Lower bounds from spin-reflection positivity for a C₉H₉ radical with one square in the Pariser–Parr–Pople model

The molecule is C₉H₉, with the SMILES [CH2]C1=C(C=C)C(=C)C1=C. Its nine carbons, numbered in that order, have one π orbital each, and the nine bonds are 1–2–3–4–5, 6–7, 8–9, 2–8, 3–6 and 6–8. The Hamiltonian is H = −t Σ hᵢⱼ + U Σ nᵢ↑nᵢ↓ + Σ Vᵢⱼ(nᵢ − 1)(nⱼ − 1), where hᵢⱼ = Σσ (c†ᵢσ cⱼσ + h.c.) hops along a bond. Here t = 2.4 eV and U = 11.26 eV. The geometry is idealized as flat, with bonds of 1.4 Å, regular rings, radial bonds from the rings and 120° angles in the chains; 6–3–4–5 is trans. The last sum has each pair of atoms once. At r Å apart, Vᵢⱼ is Ohno's form U/√(1 + (Ur/14.4)²) rounded to 0.01 eV, which at the shortest distances gives 7.59 eV at 1.40 Å, 6.11 eV at 1.98 Å and 5.25 eV at 2.425 Å.

E(M) is the lowest energy of this finite lattice model with nine π electrons and Sᶻ = M, that is, with total spin at least M. We certify these energies and the spin gap.

Bounds are rounded outwards (lower ones down, upper ones up), unless marked ≈. Differences and percentages come from the printed numbers, and errors marked < are rounded up.

Atoms 1, 3, 5, 7 and 8 form one sublattice, against four in the other, and we start from half the difference, M = 1/2. Exchange particles and holes for the down spins, with a sign on one sublattice. A state becomes a 126×126 matrix W, indexed by the occupations a of five up electrons and b of five down holes. H acts as L(W) = TW + WT + D∘W, where T is the spinless hopping, ∘ multiplies entries, and D(a, b) = ½Σᵢⱼ Vᵢⱼ(aᵢ − bᵢ)(aⱼ − bⱼ) with Vᵢᵢ = 11.26 eV. Moving one electron from atom 1 to 2 costs D = 11.26 − 7.59 = 3.67 eV. The matrix V has no eigenvalue below 1.62 eV, so the cross term −a·Vb is minus a Gram matrix.

Replacing a Hermitian W by |W| can't raise that term and changes no other, so some lowest state has W₀ ⪰ 0 (Lieb). If W ≻ 0 and L(W) ⪰ eW, then E(1/2) tr(W₀W) = tr(W₀L(W)) ≥ e tr(W₀W). This matrix form of Barta's bound needs only 126×126 factorizations for 15,876 amplitudes. The Hückel levels are ±5.838, ±3.111, ±2.400, ±1.522 and 0 eV. W = 1 has L(W) = 2T, so the lowest five give e ≈ 2×(−12.871) = −25.742 eV. The best determinant found gives −16.97583 eV and a converged Lanczos vector −18.20428 eV. Errors below are measured from the latter, as shares of the correlation energy between the two, 1.22845 eV.

The matrix exp(−βT) is a projected spin-density-wave state, and multiplying its entries by exp(−gD), a Jastrow factor, keeps it positive (β and g are in 1/eV). With tr W² = 1 and δ = 10⁻⁷ added to the diagonal, the largest e and the Rayleigh quotient bracket E(1/2) (a dash is below −100):

β | g = 0 | g = 0.02 | g = 0.05 | g = 0.07 | g = 0.1
0.3 | [−27.8, −16.3] | [−20.4, −16.1] | [−19.8, −15.7] | [−20.0, −15.3] | [−20.5, −14.6]
0.5 | [–, −17.22] | [−57, −17.43] | [−20.6, −17.49] | [−19.04, −17.39] | [−19.6, −17.0]
0.7 | [–, −17.0] | [−96, −17.49] | [−33, −17.84] | [−21.3, −17.90] | [−19.8, −17.78]
1.5 | [–, −16.4] | [–, −17.0] | [−56, −17.69] | [−40, −17.93] | [−35, −18.05]
3 | [–, −16.3] | [–, −16.9] | [–, −17.59] | [–, −17.84] | [–, −18.00]
10 | [–, −16.2] | [–, −16.9] | [–, −17.57] | [–, −17.84] | [–, −17.99]

The best lower bound here, at β = 0.5 and g = 0.07, errs by 68%, and the best upper bound, at β = 1.5 and g = 0.1, by 13%. The latter state's own lower bound is worse than that of W = 1. Lanczos vectors grown from W = 1 needn't be positive, so δ is tuned for their lower bounds.

steps | least eigenvalue of W | δ | E(1/2) ≥ | error | E(1/2) ≤ | error
4 | −0.04 | 0.1 | −20.77 | 209% | −15.528 | 218%
8 | −0.01 | 0.1 | −19.35 | 93% | −17.984 | 18%
12 | −0.003 | 0.03 | −19.31 | 90% | −18.189 | 1.2%
16 | −4×10⁻⁴ | 0.003 | −18.54 | 27% | −18.2031 | 0.096%
24 | 2×10⁻⁵ | 3×10⁻⁴ | −18.228 | 1.9% | −18.20427 | 0.00081%
32 | 3×10⁻⁵ | 3×10⁻⁵ | −18.2064 | 0.17% | −18.20428 | <0.0009%

After 79 Lanczos steps, W's eigenvalues begin 0.921, 0.188, 0.178, 0.175 and 0.158. With δ = 10⁻⁷ it proves −18.20429 ≤ E(1/2) ≤ −18.20428 eV, in 0.1 s. Other sectors go the same way.

M | size of W | free electrons | E(M) ≥ | E(M) ≤ | E(M) − E(M − 1)
1/2 | 126 | −25.742 | −18.2043 | −18.2042 | –
3/2 | 84 | −22.698 | −15.9694 | −15.9693 | [2.2348, 2.2350]
5/2 | 36 | −17.898 | −12.6578 | −12.6577 | [3.3115, 3.3117]
7/2 | 9 | −11.676 | −8.3489 | −8.3488 | [4.3088, 4.3090]
9/2 | 1 | 0.000 | 0.0000 | 0.0000 | [8.3488, 8.3489]

So the ground state is a doublet, and the lowest state of higher spin is 2.2348 to 2.2350 eV above it, against 3.044 eV for free electrons.